Foreseeing from small pieces where a 2-RDM bound needs help: two B–C σ bonds and two C–H σ bonds of the molecule C₂H₇B (SMILES CBC)

The molecule C₂H₇B (SMILES CBC, with its heavy atoms numbered from the left). Bond lengths in Å: C1–B, B–C3 1.57; C1–H6, C3–H10 1.09. We keep 8 electrons in 8 localized RHF/6-31G orbitals, and freeze the other 16. Filled in the mean field: 1 = σ(C1–H6), 2 = σ(C3–H10), 3 = σ(C1–B), 4 = σ(B–C3). Empty: 5 = σ*(C1–H6), 6 = σ*(C3–H10), 7 = σ*(C1–B), 8 = σ*(B–C3).

H = Σ h_pq E_pq + ½ Σ (pq|rs)(E_pq E_rs − δ_qr E_ps), where E_pq = a_p†a_q + b_p†b_q, and a and b annihilate up and down electrons. Our bounds are for this finite model, defined by these rounded integrals, with h_pq = h_qp, (pq|rs) = (qp|rs) = (rs|pq) and all others zero. Repulsion integrals under 15 were replaced by their mean field. All energies are in millihartree.
h11 = −2791, h22 = −2791, h33 = −3155, h44 = −3155, h55 = −1950, h66 = −1950, h77 = −2266, h88 = −2266, h13 = −149, h14 = 21, h15 = −261, h17 = −47, h18 = −24, h23 = 21, h24 = −149, h26 = −261, h27 = 24, h28 = 47, h34 = −79, h35 = −51, h36 = −15, h37 = −20, h38 = −52, h45 = −15, h46 = −51, h47 = 52, h48 = 20, h56 = −7, h57 = −27, h58 = 37, h67 = −37, h68 = 27, h78 = 12
(11|11) = 668, (11|22) = 141, (11|33) = 412, (11|44) = 200, (11|55) = 627, (11|66) = 142, (11|77) = 392, (11|88) = 217, (22|22) = 668, (22|33) = 200, (22|44) = 412, (22|55) = 142, (22|66) = 627, (22|77) = 217, (22|88) = 392, (33|33) = 656, (33|44) = 332, (33|55) = 421, (33|66) = 202, (33|77) = 579, (33|88) = 358, (44|44) = 656, (44|55) = 202, (44|66) = 421, (44|77) = 358, (44|88) = 579, (55|55) = 636, (55|66) = 143, (55|77) = 402, (55|88) = 217, (66|66) = 636, (66|77) = 217, (66|88) = 402, (77|77) = 558, (77|88) = 382, (88|88) = 558
(13|13) = 21, (15|15) = 156, (17|17) = 17, (24|24) = 21, (26|26) = 156, (28|28) = 17, (35|35) = 22, (37|37) = 130, (38|38) = 15, (46|46) = 22, (47|47) = 15, (48|48) = 130, (57|57) = 18, (68|68) = 18, (78|78) = 24
(11|13) = 24, (11|18) = 24, (11|26) = 15, (11|35) = 25, (11|37) = 95, (11|48) = 29, (22|15) = 15, (22|24) = 24, (22|27) = −24, (22|37) = −29, (22|46) = 25, (22|48) = −95, (33|13) = 17, (33|15) = 98, (33|17) = 24, (33|26) = 27, (33|36) = 15, (33|37) = 43, (33|47) = −26, (33|48) = 69, (44|15) = 27, (44|24) = 17, (44|26) = 98, (44|28) = −24, (44|37) = −69, (44|38) = 26, (44|45) = 15, (44|48) = −43, (55|13) = 16, (55|18) = 22, (55|26) = 15, (55|35) = 18, (55|37) = 104, (55|47) = −16, (55|48) = 29, (66|15) = 15, (66|24) = 16, (66|27) = −22, (66|37) = −29, (66|38) = 16, (66|46) = 18, (66|48) = −104, (77|15) = 94, (77|17) = 18, (77|26) = 29, (77|37) = 23, (77|47) = −18, (77|48) = 74, (88|15) = 29, (88|26) = 94, (88|28) = −18, (88|37) = −74, (88|38) = 18, (88|48) = −23
(13|17) = 15, (13|35) = 19, (13|57) = 15, (15|37) = 43, (17|57) = 15, (24|28) = −15, (24|46) = 19, (24|68) = −15, (26|48) = −43, (28|68) = 15, (35|57) = 18, (37|48) = −23, (38|78) = −16, (46|68) = −18, (47|78) = 16

We want to raise a lower bound on the energy E of the lowest singlet. In a large molecule, trying every condition would be too slow. Can small pieces of it, as in the method of increments, tell us which to add? The variational 2-RDM (two-electron reduced density matrix) lower bound, or bootstrap, is a semidefinite program. Its unknowns are the one- and two-body moments (expectation values), and it minimizes ⟨H⟩ under conditions that the true state meets. The moments that it finds, the minimizer, need not be those of any state. They can be taken real, and averaged over spin rotations. We start with the sum rules ⟨N⟩ = 8, ⟨E_pq N⟩ = 8⟨E_pq⟩ and ⟨S²⟩ = 0, and with ⟨O†O⟩ ≥ 0 for every O that removes two electrons (the P condition), adds two (Q) or moves one (G). At each step we try several further conditions, and keep the cheapest that gains at least nine tenths as much as the best.

For orbital 1, say, n1 = E11, m1 = 2 − n1, S1 is its spin, and z1, s1 and d1 project on zero, single and double occupation. A configuration lists the number of electrons in each orbital. The upper bound comes from a trial state, here the lowest singlet eigenvector, at −14487.370. Its main configurations, with their weights rounded down, are 22220000 96.9%, 02222000 0.78%, 20220200 0.78%, 22020020 0.51%, 22200002 0.51%, 12121010 0.14%. Numbers are computed in floating point unless they are called proved. Proved bounds are rounded outwards. Unproved energies and gains can be off by 1 in their last digit, as we round them so that they add up. Working uses the printed numbers, an expectation value given without working uses the unrounded moments, and a 0 may be a small number rounded.

We group each empty orbital with the filled one with which it has the largest exchange integral (pq|pq), which gives {1,5}, {2,6}, {3,7} and {4,8}. A piece is a few of these groups, with the other orbitals frozen at their mean-field occupations. P, Q and G are exact for two electrons or two holes, so the error starts with pairs of groups. We compare them with the lowest singlet of each such piece that has two to four empty orbitals.
piece | filled orbitals | largest integral that excites both | gap
{1,2,5,6} | σ(C1–H6) and σ(C3–H10) | none | 0.000
{1,3,5,7} | σ(C1–H6) and σ(C1–B) | (15|37) = 43 | 0.559
{1,4,5,8} | σ(C1–H6) and σ(B–C3) | none | 0.027
{2,3,6,7} | σ(C3–H10) and σ(C1–B) | none | 0.027
{2,4,6,8} | σ(C3–H10) and σ(B–C3) | (26|48) = −43 | 0.559
{3,4,7,8} | σ(C1–B) and σ(B–C3) | (37|48) = −23 | 0.354
If these errors simply added, the whole bound's would be 1.526.

Step 1. P, Q and G give −14489.771, which leaves a gap of 2.401. We show a few of the moments, rounded, in units of 10⁻⁴. We mostly pick ones that differ a lot from the trial state's, or that a test below depends on.
moment | meaning | trial state | minimizer
d5 | σ*(C1–H6) doubly occupied | 82 | 88
m2n6 | holes in σ(C3–H10) times electrons in σ*(C3–H10) | 339 | 363
m3n6 | holes in σ(C1–B) times electrons in σ*(C3–H10) | 3 | 114
m4n5 | holes in σ(B–C3) times electrons in σ*(C1–H6) | 3 | 114
n6n8 | electrons in σ*(C3–H10) times electrons in σ*(B–C3) | 17 | 82
S3·S5 | spin correlation of σ(C1–B) and σ*(C1–H6) | 1 | 8
E51² | a pair from σ(C1–H6) to σ*(C1–H6) | −1788 | −1829
Against the trial state, the minimizer changes the terms of H that move no electrons by +3.52. Among the others, it saves most on moving a pair from σ(C1–H6) to σ*(C1–H6) (−0.65), then a pair from σ(C3–H10) to σ*(C3–H10) (−0.65), then a pair from σ(C1–B) to σ*(C1–B) (−0.42).
With K = n5 + n6 + n7 + n8 electrons excited, ⟨K(K − 1)⟩/⟨K⟩ would be 1 for double excitations alone. It is 1.05 in the trial state and 2.61 in the minimizer, whose excitations come in larger bunches.

To find the numbered tests, we scan thousands of simple inequalities at the minimizer, and pick a few that it breaks, favouring short ones with a large estimated gain.

(1) The spin of σ(C1–B) can couple to σ*(C1–H6) only while that holds one electron, and S3·S5 is −¾ in a singlet and ¼ in a triplet. So S3·S5 ≤ ¼ s5.
⟨¼ s5 − S3·S5⟩ = ¼(13) − 8 = −4.75, which is impossible. The trial state gives 2.9.

Erdahl's T2 condition is ⟨O†O + OO†⟩ ≥ 0 for any sum O of products of a creator followed by two annihilators. The three-body terms cancel. T2′ extends T2 by letting each of its two squares add its own single annihilators, on any of the same orbitals, to O.
(2) This tests the amplitude for moving two electrons from σ(C3–H10) and σ*(C3–H10) to σ(B–C3) and σ*(B–C3) with the T2′ operators u = E64a6, v = E82a6 and w = m2a4, writing (u,v) for ⟨u†v + vu†⟩.
(u,u) = ⟨n6 − d6 − 2 S4·S6⟩ = 190 − 88 − 2(8) = 86
(v,v) = ⟨n6 − ½ m2n6 + ½ m2n8 − ½ n6n8 − 2 S2·S8⟩ = 190 − ½(363) + ½(78) − ½(82) − 2(9) = −11.5, which is already impossible
(w,w) = ⟨m2 + 2 z2⟩ = 189 + 2(87) = 363
(u,v) = ⟨E82E46⟩ = 13
(u,w) = ⟨−½ m2n6⟩ = −½(363) = −181.5
(v,w) = ⟨½ E82E46⟩ = ½(13) = 6.5
For O = 2u − 2v + w, (O,O) = 4(86) + 4(−11.5) + 363 − 8(13) + 4(−181.5) − 4(6.5) = −195, which is impossible. The trial state gives 29.1.

T1 is like T2, but for products of three annihilators. Braces limit O to some orbitals. Doublet or quartet limits O to that spin. We can ask that a few orbitals have a positive reduced density matrix, with only the electron numbers and spins that the other orbitals can complete. Its higher moments are new unknowns, shared with any other condition on those orbitals.
A condition's cost is its number of Lagrange multipliers: one for an equation or inequality, and r(r + 1)/2 for each spin block with r rows, which makes 6304 for P, Q and G. Its gain is the rise in the bound when we add it and solve again. Its gain in its piece is defined in the same way, for the piece made of its own orbitals, with the conditions kept so far that lie there.
condition | cost | gain in its piece | gain
T1 on {3,4,7,8} | 220 | 0.346 | 0.286
quartet T2 on {1,2,5,6} | 300 | 0.000 | 0.005
quartet T2 on {1,4,5,8} | 300 | 0.011 | 0.050
quartet T2 on {2,3,6,7} | 300 | 0.011 | 0.050
density matrix of {1,3,5,7} | 945 | 0.559 | 0.702
density matrix of {2,4,6,8} | 945 | 0.559 | 0.702
We keep the density matrix of {1,3,5,7}, and the gap falls to 1.699.

Step 2. The unit is now 10⁻⁵.
moment | meaning | trial state | minimizer
d6 | σ*(C3–H10) doubly occupied | 822 | 879
z2 | σ(C3–H10) empty | 813 | 869
m2m3 | holes in σ(C3–H10) times holes in σ(C1–B) | 24 | 1048
m3n6 | holes in σ(C1–B) times electrons in σ*(C3–H10) | 25 | 1041
E62² | a pair from σ(C3–H10) to σ*(C3–H10) | −17878 | −18257
⟨K(K − 1)⟩/⟨K⟩ is 2.30, against 1.05 in the trial state.

The negative eigenvalues of the whole T1 matrix, over spin orbitals, add up to −9335 in those units, with most weight on products of the orbitals 468 (8%), 237 (6%), 248 (6%) and 246 (4%). Those of T2 add up to −45289, led by 2†48 (2%), 3†48 (2%), 6†26 (2%) and 6†48 (2%).

(3) The spin of σ(C3–H10) can't pair fully with σ(B–C3) and σ*(C3–H10) at once. They have spin j ≤ 1, and its product with a spin ½ is at least −(j + 1)/2. So S2·(S4 + S6) ≥ −s2.
⟨s2 + S2·S4 + S2·S6⟩ = 146 + (−90) + (−97) = −41, which is impossible. The trial state gives 31.

(4) W = S2·S6 − S4·S6 vanishes unless σ*(C3–H10) has an unpaired electron. If only orbital 2 has one too, W ≥ −¾, and if only 4 has, W ≥ −¼. If both have, W is 0 in the quartet and ±½√3 in the doublets. So, rounding down, W ≥ −⅞ s6.
⟨⅞ s6 + S2·S6 − S4·S6⟩ = ⅞(134) + (−97) − 80 ≈ −60, which is impossible. The trial state gives 12.7.

condition | cost | gain in its piece | gain
T1 on {3,4,7,8} | 220 | 0.346 | 0.233
quartet T2 on {1,3,5,7} | 300 | 0.000 | 0.000
quartet T2 on {1,4,5,8} | 300 | 0.011 | 0.043
density matrix of {1,2,5,6} | 945 | 0.000 | 0.004
density matrix of {2,3,6,7} | 945 | 0.027 | 0.204
density matrix of {2,4,6,8} | 945 | 0.559 | 0.635
T1 on {1,2,3,5,6,7} | 2695 | 0.014 | 0.051
T2′ on {2,4,6,8} | 2928 | 0.559 | 0.554
We keep the density matrix of {2,4,6,8}, and the gap falls to 1.064.

Step 3.
moment | meaning | trial state | minimizer
m3m4 | holes in σ(C1–B) times holes in σ(B–C3) | 62 | 500
n5n8 | electrons in σ*(C1–H6) times electrons in σ*(B–C3) | 24 | 937
n6n7 | electrons in σ*(C3–H10) times electrons in σ*(C1–B) | 24 | 937
E83² | a pair from σ(C1–B) to σ*(B–C3) | −1164 | −3717
E83E34 | electrons from σ(C1–B) to σ*(B–C3) and from σ(B–C3) to σ(C1–B) | 2 | 167
⟨K(K − 1)⟩/⟨K⟩ is 1.99, against 1.05 in the trial state.

(5) This tests the amplitude for moving an electron from σ(B–C3) to σ*(B–C3) with the T2 operators u = E43a7, v = E83a7 and w = E34a7.
(u,u) = ⟨m3 − ½ m3m4 − ½ m3n7 + ½ m4n7 − 2 S3·S4⟩ = 1354 − ½(500) − ½(2468) + ½(530) − 2(−5) = 145
(v,v) = ⟨n7 − ½ m3n7 + ½ m3n8 − ½ n7n8 − 2 S3·S8⟩ = 1343 − ½(2468) + ½(530) − ½(502) − 2(−2) = 127
(w,w) = ⟨m4 − ½ m3m4 + ½ m3n7 − ½ m4n7 − 2 S3·S4⟩ = 1354 − ½(500) + ½(2468) − ½(530) − 2(−5) = 2083
(u,v) = ⟨−½ E84n7 + E83E34⟩ = −½(3) + 167 = 165.5
(u,w) = ⟨E43²⟩ = 541
(v,w) = ⟨E43E83⟩ = 15
For O = 5u − 4v − w, (O,O) = 25(145) + 16(127) + 2083 − 40(165.5) − 10(541) + 8(15) = −4170, which is impossible. The trial state gives 6214.

From here on, if no candidate gains much, we also try T2′ on one or two pieces of three groups, which we pick by an estimate on the whole molecule.
condition | cost | gain in its piece | gain
quartet T2 on {1,3,5,7} | 300 | 0.000 | 0.000
density matrix of {2,3,6,7} | 945 | 0.027 | 0.092
density matrix of {3,4,7,8} | 945 | 0.354 | 0.242
T1 on {2,3,4,6,7,8} | 2695 | 0.486 | 0.431
T2′ on {1,2,5,6} | 2928 | 0.000 | 0.000
T2′ on {1,4,5,8} | 2928 | 0.027 | 0.051
T2′ on {2,4,6,8} | 2928 | 0.000 | 0.000
quartet T2 on {1,2,3,5,6,7} | 4095 | 0.014 | 0.058
The last addition has cut the gain of T2′ on {2,4,6,8} from 0.554 to 0.000. We keep T1 on {2,3,4,6,7,8}, and the gap falls to 0.633.

Step 4. The unit is now 10⁻⁴.
moment | meaning | trial state | minimizer
m1m2 | holes in σ(C1–H6) times holes in σ(C3–H10) | 3 | 120
m1n6 | holes in σ(C1–H6) times electrons in σ*(C3–H10) | 3 | 111
m2n5 | holes in σ(C3–H10) times electrons in σ*(C1–H6) | 3 | 121
E51² | a pair from σ(C1–H6) to σ*(C1–H6) | −1788 | −1807
E71E53 | electrons from σ(C1–H6) to σ*(C1–B) and from σ(C1–B) to σ*(C1–H6) | 330 | 299
Against the trial state, the minimizer changes the terms of H that move no electrons by +1.56. Among the others, it saves most on moving a pair from σ(C1–H6) to σ*(C1–H6) (−0.30), then two electrons from σ(C1–H6) and σ(C1–B) to σ*(C1–H6) and σ*(C1–B) (−0.18), then a pair from σ(C1–B) to σ*(C1–B) (−0.18).
⟨K(K − 1)⟩/⟨K⟩ is 1.86, against 1.05 in the trial state.

The negative eigenvalues of T1 add up to −419, led by 148 (9%), 256 (8%), 357 (7%) and 137 (5%). Those of T2 add up to −1921, led by 5†15 (4%), 1†15 (3%), 5†48 (3%) and 6†26 (2%).

condition | cost | gain in its piece | gain
T1 on {2,4,6,8} | 220 | 0.000 | 0.000
T1 on {3,4,7,8} | 220 | 0.346 | 0.000
quartet T2 on {1,4,5,8} | 300 | 0.011 | 0.060
density matrix of {3,4,7,8} | 945 | 0.354 | 0.026
T2′ on {1,2,5,6} | 2928 | 0.000 | 0.002
T2′ on {2,3,6,7} | 2928 | 0.027 | 0.006
T2′ on {1,2,3,5,6,7} | 30201 | 0.037 | 0.041
T2′ on {1,2,4,5,6,8} | 30201 | 0.037 | 0.093
T2′ on {2,3,4,6,7,8} | 30201 | 0.167 | 0.250
We keep T2′ on {2,3,4,6,7,8}, and the gap falls to 0.383.

Step 5.
moment | meaning | trial state | minimizer
d5 | σ*(C1–H6) doubly occupied | 82 | 84
m1n8 | holes in σ(C1–H6) times electrons in σ*(B–C3) | 2 | 66
n5n8 | electrons in σ*(C1–H6) times electrons in σ*(B–C3) | 2 | 66
S5·S8 | spin correlation of σ*(C1–H6) and σ*(B–C3) | 0 | 9
E51² | a pair from σ(C1–H6) to σ*(C1–H6) | −1788 | −1804
⟨K(K − 1)⟩/⟨K⟩ is 1.40, against 1.05 in the trial state.

(6) W = S1·S5 − S5·S8 vanishes unless σ*(C1–H6) has an unpaired electron. If only orbital 1 has one too, W ≥ −¾, and if only 8 has, W ≥ −¼. If both have, W is 0 in the quartet and ±½√3 in the doublets. So, rounding down, W ≥ −⅞ s5.
⟨⅞ s5 + S1·S5 − S5·S8⟩ = ⅞(16) + (−11) − 9 = −6, which is impossible. The trial state gives 2.1.

condition | cost | gain in its piece | gain
T1 on {1,2,5,6} | 220 | 0.000 | 0.000
T1 on {1,3,5,7} | 220 | 0.000 | 0.000
T1 on {1,4,5,8} | 220 | 0.011 | 0.040
T1 on {2,4,6,8} | 220 | 0.000 | 0.000
quartet T2 on {3,4,7,8} | 300 | 0.346 | 0.000
density matrix of {2,3,6,7} | 945 | 0.027 | 0.000
T1 on {1,3,4,5,7,8} | 2695 | 0.486 | 0.117
quartet T2 on {1,2,3,5,6,7} | 4095 | 0.014 | 0.002
T2′ on {1,2,4,5,6,8} | 30201 | 0.037 | 0.081
We keep T1 on {1,3,4,5,7,8}, and the gap falls to 0.266.

At four of the five steps, a condition with the largest gain in its piece also gained most in the whole. But at one of those steps it shared that largest gain with one that did worse in the whole. These five additions cost 37481. Leaving out each addition in turn would lose 0.043, 0.003, 0.000, 0.204 and 0.117. So T1 on {2,3,4,6,7,8} could now be dropped. For comparison, P, Q and G would leave 0.516 with all of T1 at a cost of 15792, or 0.026 with all of T2′ at a cost of 164856.

For the conditions that we kept, the Lagrange multipliers write H as a constant plus terms with nonnegative expectation values (a sum-of-squares certificate, too long to print). Rounding them and the trial state, checking in exact arithmetic and rounding the result outwards proves −14487.637 ≤ E ≤ −14487.369.
Evaluating the certificate in the trial state shows where the remaining gap is, rounded so as to add up: 0.008 in P, 0.011 in Q, 0.111 in G, 0.015 in the density matrix of {1,3,5,7}, 0.002 in the density matrix of {2,4,6,8}, 0.040 in T2′ on {2,3,4,6,7,8} and 0.079 in T1 on {1,3,4,5,7,8}. The other condition has under 0.001.